Ground-state phase diagram of the hard-core lattice gas on the Cairo pentagonal lattice

The infinite Cairo pentagonal lattice has sites (0,0), (4,4) of type A and (1,−3), (−3,−1), (3,1), (−1,3) of type B, repeated with periods (8,0) and (0,8), with metric R² = x² + y². Each site has an occupation n = 0 or 1, and H = Σ V nᵢnⱼ − Σ μ nᵢ, counting each pair once, with couplings labelled by symmetry class. No two particles may form a pair of class 1, 2 or 3.

class | R² | example | pairs per site
1 | 8 | (5,−1) to (3,1), B–B | 1/3
2 | 10 | (0,0) to (3,1), A–B | 4/3
3 | 20 | (3,1) to (−1,3), B–B | 4/3
4 | 26 | (0,0) to (1,5), A–B | 4/3
5 | 32 | (0,0) to (4,4), A–A | 2/3

Bound the ground-state energy per site, E₀, for all real V₄, V₅, μ_A and μ_B.

With spatial averages θ = ⟨n⟩ and P = ⟨nᵢnⱼ⟩, the energy per site is E = −(1/3)μ_A θ_A − (2/3)μ_B θ_B + (4/3)V₄P₄ + (2/3)V₅P₅. An inequality that holds in every state of a small cluster can be averaged over all the cluster's symmetry images. That makes it a linear constraint on these moments in any configuration, periodic or not. Below, a, b, c, … are the values on a cluster's sites, in order, and brackets give the classes of their pairs.

On the pair a (0,0), b (1,5) [types AB; in class 4], L₁ = ⟨b(1−a)⟩ = θ_B − P₄ ≥ 0.
On the triangle a (4,−4), b (0,0), c (3,1) [types AAB; bc excluded; ac in class 4; ab in 5], the integer N = b+c−a has ⟨N⟩ = θ_B and ⟨N²⟩ = 2θ_A + θ_B − 2P₄ − 2P₅, so N(N−1) ≥ 0 gives L₂ = θ_A − P₄ − P₅ ≥ 0.
On (5,−1), (0,0), (4,4) [types BAA; ab, ac in 4; bc in 5], (b+c−a)(b+c−a−1) ≥ 0 gives L₃ = θ_B − 2P₄ + P₅ ≥ 0.
On a (0,0), b (3,1), c (−1,3), d (4,4), e (1,5) [types ABBAB; ab, ac, bc, bd, be, ce, de excluded; ae, cd in 4; ad in 5], N = a+b+c+d+e has ⟨N⟩ = 2θ_A + 3θ_B and ⟨N²⟩ = 2θ_A + 3θ_B + 4P₄ + 2P₅, so (N−1)(N−2) ≥ 0 gives L₄ = 1 − 2θ_A − 3θ_B + 2P₄ + P₅ ≥ 0.
On a (−3,−1), b (5,−1), c (0,0), d (3,1), e (−1,3), f (7,3), g (4,4), k (1,5) [types BBABBBAB], add these lines, whose means follow the arrows:
  −g → −θ_A
  a − (d + e + f + k) → −3θ_B
  eg − bc → 0, in class 4
  cg → P₅
  fk − ad → 0, in a further class 6, with R² = 40
  bk − ak → 0, in a further class 7, with R² = 52
  ef − ab → 0, in a further class 9, with R² = 64
Over 31 allowed states the least sum is −1, so L₅ = 1 − θ_A − 3θ_B + P₅ ≥ 0.
On a (0,−8), b (−1,−5), c (7,−5), d (−4,−4), e (4,−4), f (1,−3), g (9,−3), k (5,−1), l (0,0), m (8,0), o (3,1), p (−1,3), r (7,3), s (4,4), t (12,4), u (1,5), v (9,5), w (8,8) [types ABBAABBBAABBBAABBA], add:
  e + l + m + s → 4θ_A
  2(b + v) − (c + g + p + u) − 2(k + o) → −4θ_B
  −(af + be + bl + df + eo + kl + ks + mo + mv + rt + rw + sv) → −12P₄
  ad + tw → 2P₅
  co + go + kp + ku − (bk + bo + kv + ov) → 0, in class 7
  ac + dp + gt + uw − (er + fm + fs + lr) → 0, in a further class 8, with R² = 58
  cr + fg + fu + pr − (bc + bp + gv + uv) → 0, in class 9
Over 3,144 allowed states the least sum is −2, so L₆ = 1 + 2θ_A − 2θ_B − 6P₄ + P₅ ≥ 0.
On a (0,−8), b (−5,−7), c (3,−7), d (−1,−5), e (7,−5), f (−4,−4), g (4,−4), k (−7,−3), l (1,−3), m (−3,−1), o (5,−1), p (−8,0), r (0,0), s (8,0), t (−5,1), u (3,1), v (−1,3), w (7,3), β (−4,4), γ (4,4), ζ (−7,5), η (1,5), κ (−3,7), ξ (5,7), π (0,8) [types ABBBBAABBBBAAABBBBAABBBBA], add:
  4r → 4θ_A
  −(c + k + w + κ) → −4θ_B
  −(al + fl + gu + mp + mβ + su + vγ + vπ) − 2(dg + ft + oγ + βη) − 3(dr + or + rt + rη) → −28P₄
  2(fr + gr + rβ + rγ) + af + gs + pβ + γπ → 12P₅
  co + dk + tκ + wη − (bm + el + uξ + vζ) → 0, in class 6
  do + dt + oη + tη − (bl + eu + mζ + vξ) → 0, in class 7
  ae + bp + sξ + ζπ − (cr + kr + rw + rκ) → 0, in class 8
  bc + ew + kζ + κξ − (bt + de + oξ + ζη) → 0, in class 9
Over 18,448 allowed states the least sum is −4, so L₇ = 1 + θ_A − θ_B − 7P₄ + 3P₅ ≥ 0.
On a cluster of 25 sites, optimized weights (not listed), checked on all 18,448 allowed states, give L₈ = 5 + 3θ_A − 9θ_B − 24P₄ + 11P₅ ≥ 0.

These, with the obvious P₄ ≥ 0 and P₅ ≥ 0, enclose a polytope with 12 vertices. As E is linear, its least value at a vertex bounds E₀ from below.

vertex | k with Lₖ = 0 | θ_A | θ_B | P₄ | P₅ | E
I | 1, 2, 4 | 1 | 0 | 0 | 1 | (2V₅ − μ_A)/3
II | 1, 3, 4 | 1/2 | 0 | 0 | 0 | −μ_A/6
III | 1, 2, 3 | 0 | 0 | 0 | 0 | 0
IV | 1, 2, 3, 4, 5 | 1/2 | 1/4 | 1/4 | 1/4 | (2V₄ + V₅ − μ_A − μ_B)/6
V | 3, 4, 5 | 1/4 | 1/4 | 1/8 | 0 | (2V₄ − μ_A − 2μ_B)/12
VI | 2, 4, 5 | 0 | 1/3 | 0 | 0 | −2μ_B/9
VII | 2, 3, 6, 7 | 1/8 | 1/4 | 1/8 | 0 | (4V₄ − μ_A − 4μ_B)/24
VIII | 2, 5, 6 | 1/10 | 3/10 | 1/10 | 0 | (4V₄ − μ_A − 6μ_B)/30
IX | 3, 5, 7, 8 | 1/5 | 4/15 | 2/15 | 0 | (8V₄ − 3μ_A − 8μ_B)/45
X | 2, 3, 5, 6, 7, 8 | 3/11 | 3/11 | 2/11 | 1/11 | (8V₄ + 2V₅ − 3μ_A − 6μ_B)/33
XI | 6, 7, 8 | 7/48 | 13/48 | 1/8 | 0 | (24V₄ − 7μ_A − 26μ_B)/144
XII | 5, 6, 8 | 1/7 | 2/7 | 5/42 | 0 | (10V₄ − 3μ_A − 12μ_B)/63

Periodic structures realize these:
I: particles on type A and vacancies on type B.
II: particles only where x ≡ 4 mod 8 (6-site cell).
III: the empty lattice.
IV: particles only where x − y ≡ 0, 6, 10 mod 16 (12-site cell).
V: particles only at (5,−1), (−5,1), (4,4), with periods (8,8), (8,−8) (12-site cell).
VI: particles only where y ≡ 1 mod 6 (18-site cell).
VII: particles only at (5,−1), (−1,3), (4,4), (9,5), (3,9), with periods (16,0), (0,16) (24-site cell).
VIII: particles only where 4x + 3y ≡ 0, 11, 17, 19, 21, 23, 29 mod 40 (30-site cell).
IX: particles only at (0,−16), (7,−13), (12,−12), (−7,−11), (1,−11), (11,−7), (−1,−5), (5,−1), (13,−1), (0,0), (−5,1), (12,4), (5,7), (0,8), (−5,9), (11,9), (1,13), (13,15), (−1,19), (7,19), (12,20), (−7,21), with periods (24,0), (0,40) (90-site cell).

No structure was found for X, XI or XII, so the bounds do not meet everywhere. At μ_A = −1, μ_B = 1, V₄ = −1, V₅ = 1, for example, XII and VIII give −19/63 ≤ E₀ ≤ −3/10, a gap of 0.12% of the range of the realized vertices' energies, −3/10 to 1. A realized vertex is a ground state wherever no adjacent vertex (in brackets) is lower, for example:
VII: μ_A + 4μ_B ≥ 4V₄ (III), μ_A ≥ 4V₄ + 4μ_B (VIII), 4V₄ ≥ 9μ_A + 4μ_B (IX), 20V₄ + 16V₅ ≥ 13μ_A + 4μ_B (X), μ_A + 2μ_B ≤ 0 (XI).
VIII: 3μ_A ≥ 12V₄ + 2μ_B (VI), 4V₄ + 4μ_B ≥ μ_A (VII), 36V₄ + 20V₅ + 6μ_B ≥ 19μ_A (X), 16V₄ + 6μ_B ≥ 9μ_A (XII).
IX: 2μ_B ≥ 2V₄ + 3μ_A (V), 9μ_A + 4μ_B ≥ 4V₄ (VII), 16V₄ + 15V₅ ≥ 6μ_A + μ_B (X), 13μ_A ≥ 8V₄ + 2μ_B (XI), 3μ_A ≥ 3V₄ + 2μ_B (XII).

The last table starts from the box in which each moment has its own range, and admits the Lₖ by cluster size. It counts the region's vertices and those that a structure realizes. The searches whose results were kept took 2 s.

inequalities | vertices | realized | relative volume
none | 16 | 2 | 496
up to 2 sites | 12 | 2 | 248
up to 3 sites | 10 | 2 | 53.4
up to 5 sites | 6 | 5 | 1.01
up to 8 sites | 7 | 6 | 1.0002
up to 18 sites | 10 | 8 | 1.00003
up to 25 sites | 12 | 9 | 1.00000